Is there a gap in a qubit chain with the moves 001 ↔ 010 and 101 ↔ 110?

Each site of an infinite chain has the states |0⟩, |1⟩, and H = Σhᵢ, where hᵢ acts on 3 consecutive sites as P₁ + P₂ + P₃, with orthogonal projectors on
P₁: |001⟩ − 2|010⟩
P₂: 2|101⟩ − 3|110⟩
P₃: |011⟩
Bound Δ, the infimum of the positive spectrum over all finite defects and domain walls between zero-energy states.

All bounds are rounded outwards (lower ones down, upper ones up). The percentage width comes from the printed bounds, as does the percentage after “at least”, which is rounded down.

The moves conserve the count N(1). Up to period 3, the repeating patterns on which no term acts are 0 and 1.

Upper bounds. H maps a finite defect in such patterns only to other shapes and positions of it, and any positive level among these is at least Δ (z is the Bloch phase per step, tried at ±1). A search of hundreds of defects for low levels gave these examples:
- …111 0 111… only hops, in steps of 1. On it 13H = 26 − 6z − 6z⁻¹. At z = 1 this is 14/13.
- …000 1 000… only hops, in steps of 1. On it 5H = 5 − 2z − 2z⁻¹. At z = 1 this is 1/5.

On 4 sites, h₁+h₂ splits the strings on which it acts into connected classes:
0001 0010 0100: [[1,−2,0], [−2,5,−2], [0,−2,4]]/5, eigenvalues 0, 3/5, 7/5
0011 0101 0110: [[78,−26,0], [−26,72,−30], [0,−30,110]]/65, characteristic polynomial (x − 2)(65x² − 130x + 56), eigenvalues (65 − 3√65)/65, (65 + 3√65)/65, 2
0111: 1
1001 1010 1100: [[13,−26,0], [−26,72,−30], [0,−30,45]]/65, characteristic polynomial x(65x² − 130x + 49), eigenvalues 0, (65 − 4√65)/65, (65 + 4√65)/65
1011 1101 1110: [[17,−6,0], [−6,13,−6], [0,−6,9]]/13, characteristic polynomial (x − 1)(169x² − 338x + 81), eigenvalues (13 − 2√22)/13, 1, (13 + 2√22)/13

On 5 sites, h₁+h₂+h₃ has these lowest classes:
00001 00010 00100 01000: [[1,−2,0,0], [−2,5,−2,0], [0,−2,5,−2], [0,0,−2,4]]/5, characteristic polynomial x(x − 1)(25x² − 50x + 17), eigenvalues 0, (5 − 2√2)/5, 1, (5 + 2√2)/5
00011 00101 00110 01001 01010 01100: [[78,−26,0,0,0,0], [−26,85,−30,−26,0,0], [0,−30,123,0,−26,0], [0,−26,0,65,−26,0], [0,0,−26,−26,124,−30], [0,0,0,0,−30,110]]/65, eigenvalues 0.453, 1.01, 1.37, 1.53, …
10001 10010 10100 11000: [[13,−26,0,0], [−26,65,−26,0], [0,−26,72,−30], [0,0,−30,45]]/65, characteristic polynomial x(x − 1)(325x² − 650x + 193), eigenvalues 0, (65 − 2√429)/65, 1, (65 + 2√429)/65
10011 10101 10110 11001 11010 11100: [[78,−26,0,0,0,0], [−26,92,−30,−30,0,0], [0,−30,130,0,−30,0], [0,−30,0,58,−26,0], [0,0,−30,−26,117,−30], [0,0,0,0,−30,45]]/65, eigenvalues 0.322, 0.601, 1.05, 1.55, …
10111 11011 11101 11110: [[17,−6,0,0], [−6,26,−6,0], [0,−6,13,−6], [0,0,−6,9]]/13, characteristic polynomial (x − 1)(169x³ − 676x² + 721x − 162), eigenvalues 0.306, 1, 1.32, 2.37

A short certificate, checked exactly, is M = 0.65{h₁,h₂} + 0.35{h₂,h₃} + {h₁,h₃} + ΣᵢΣ_P aᵢ(P) Pᵢ ≥ 0, where h = ΣP:
projector | a₁, a₂, a₃ | 1 − Σa
P₁ | 0.25, 0.45, 0.12 | 0.18
P₂ | 0.38, 0.3, 0.14 | 0.18
P₃ | 0.01, 0.6, 0.21 | 0.18
The anticommutators have total weight 1 at each distance up to 2, as in H², and farther terms commute and have products ≥ 0. So the translates of M add up to at most H² − 0.18H, and Δ ≥ 0.18.

Lower bounds. Let εₘ be the least nonzero level of m consecutive terms with open ends. Terms more than 2 apart commute, so their products are ≥ 0, and ‖h‖ ≤ 1. Squaring the block and adding its translates, as Knabe did, then gives Δ ≥ (mεₘ − 2²)/(m − 2), which no length below makes positive. More flexibly, a semidefinite program makes Σᵢⱼhᵢhⱼ/(m − |i − j|) − γΣhᵢ/m + Y⊗1 − 1⊗Y ≥ 0 on the block, where Y acts on the excited states of m − 1 terms, within each class of strings that they connect. Over all translates Y cancels and only distant products are missing, so H² ≥ γH and Δ ≥ γ.
m | largest matrix | εₘ ≥ | in the class of | unknowns in Y | γ | seconds
3 | 6 | 0.3055 | 10111 | 19 | 0.199999 | 0.05
4 | 10 | 0.3027 | 100011 | – | not run | 0.01
5 | 20 | 0.2728 | 1000001 | – | not run | 0.02
6 | 35 | 0.2544 | 10000001 | – | not run | 0.03
7 | 70 | 0.2425 | 100000001 | – | not run | 0.05
8 | 126 | 0.2343 | 1000000001 | – | not run | 0.1
9 | 252 | 0.2283 | 10000000001 | – | not run | 0.4

What mattered at m = 3. Each version of that inequality is limited by a worst block state (uncertified), whose products at distance 0, 1, … add up to about the best γ, in units of its energy. With Y = 0 it has 35, 50, 15% of its energy on successive terms, whereas Y forces equal shares.
version | % of its energy in the leading parts of h | products by distance | γ
Y = 0 | P₂: 42, P₁: 30, P₃: 28 | 1.000, −0.999, −0.010 | none
full | P₁: 100 | 1.000, −0.800, ≈0 | 0.199999

So 0.199999 ≤ Δ ≤ 1/5, a width of under 0.001% of the upper bound. The level ε₉ exceeds Δ by at least 14%.